Effective mass along ∇z from the ground state's density, in a tetragonal lattice with space group P4/mmm

In the infinite continuum, H = −∇² + (∇²√ρ)/√ρ has ground state √ρ, where

ρ = 1 − 0.5 C₁ − 0.15 C₂
C₁ = cos z
C₂ = cos x cos z + cos y cos z

The coordinates are the phases of the reciprocal basis vectors, in which ∇² = ∂x² + ∂y² + 0.75∂z². For small k along ∇z the lowest band is φ|k|². Bound φ = m/m*, which is also a mean-field condensate's superfluid fraction at this density.

Bounds are rounded outwards (lower ones down, upper ones up). Percentages come from the printed numbers.

For periodic u, the state √ρ exp(iκ(z + u)) has energy κ²J, where J = ⟨ρ|∇(z + u)|²⟩ is a mean over the cell. The best u is exact to order κ², so φ = min J/0.75. Term by term, 0.2 ≤ ρ ≤ 1.8, so φ ≥ 0.2. By Cauchy–Schwarz, any conserved current also gives a lower bound. A uniform one gives φ ≥ 1/⟨1/ρ⟩ ≥ 0.83, and straight streamlines (Leggett) the mean of each line's harmonic mean, φ ≥ 0.84. At fixed z, ρ averages to 1 − 0.5 cos z, so the best u(z) gives the harmonic mean of that, φ ≤ 0.87.

Any u has a residual r = ∇·ρ∇(z + u), and correcting it would lower J by exactly ⟨r (−∇·ρ∇)⁻¹ r⟩. Replacing ρ there by its extremes puts the minimum between J − R/0.2 and J − R/1.8, where R = ⟨r (−∇²)⁻¹ r⟩. These six waves are needed, with −∇²f = tf:

wave | t | mean square
f₁ = sin z | 0.75 | 1/2
f₂ = cos x sin z + cos y sin z | 1.75 | 1/2
f₃ = sin 2z | 3 | 1/2
f₄ = cos x sin 2z + cos y sin 2z | 4 | 1/2
f₅ = cos x cos y sin 2z | 5 | 1/8
f₆ = cos 2x sin 2z + cos 2y sin 2z | 7 | 1/2

∇z·∇C₁ = −0.75 f₁ and ∇z·∇C₂ = −0.75 f₂. So u = 0 has r = 0.375 f₁ + 0.1125 f₂ and R = 0.375²×(1/2)/0.75 + 0.1125²×(1/2)/1.75 ≈ 0.09737, giving 0.35 ≤ φ ≤ 0.93, which gains nothing from below. Next vary u in f₁ and f₂.

−∇·(C₁∇f₁) = (3/4) f₃
−∇·(C₂∇f₁) = (3/4) f₄
−∇·(C₁∇f₂) = (5/4) f₄
−∇·(C₂∇f₂) = (3/4) f₃ + (5/2) f₅ + (7/8) f₆

With coefficients c₁ and c₂, J = 0.75 − 0.375 c₁ − 0.1125 c₂ + 0.375 c₁² + 0.875 c₂². Near its minimum, u = 0.5 f₁ + 0.06 f₂ has J ≈ 0.6527 and
r = 0.0075 f₂ + 0.19425 f₃ + 0.09375 f₄ + 0.0225 f₅ + 0.007875 f₆.
Then R ≈ 0.007421 (its largest parts being 84.7% from f₃, 14.8% from f₄ and 0.217% from f₂), so 0.820 ≤ φ ≤ 0.865. The best u has the symmetry of ∇z·∇ρ, and all such waves up to a cutoff give:

symmetrized waves in u | J/0.75 ≤ | φ ≥ | φ ≤ | width/(1 − φ) | time
2 with t ≤ 1.75 | 0.871 | 0.820 | 0.865 | 32% | 1 ms
5 with t ≤ 4 | 0.8593 | 0.8534 | 0.8587 | 3.7% | 0.8 ms
11 with t ≤ 7.75 | 0.85796 | 0.85700 | 0.85786 | 0.60% | 0.9 ms
25 with t ≤ 14 | 0.85772 | 0.85755 | 0.85770 | 0.11% | 1 ms
57 with t ≤ 26.75 | 0.857678 | 0.857650 | 0.857675 | 0.018% | 2 ms
127 with t ≤ 47.75 | 0.85766959 | 0.85766849 | 0.85766947 | 0.00069% | 3 ms

So 1.1659503 ≤ m*/m ≤ 1.1659517. Second order in ρ − 1 gives 1 − 0.09737/0.75, which is provably too high, by about 8.8% of 1 − φ. Along ∇x, φ lies in [0.996, 0.997], so that direction is lighter.

Changing the modulation gives:

ρ | second order | certified φ
1 − 0.25 C₁ − 0.075 C₂ | 0.968 | [0.966, 0.967]
1 − 0.15 C₂ | 0.995 | [0.995, 0.996]
1 − 0.5 C₁ | 0.875 | [0.866, 0.867]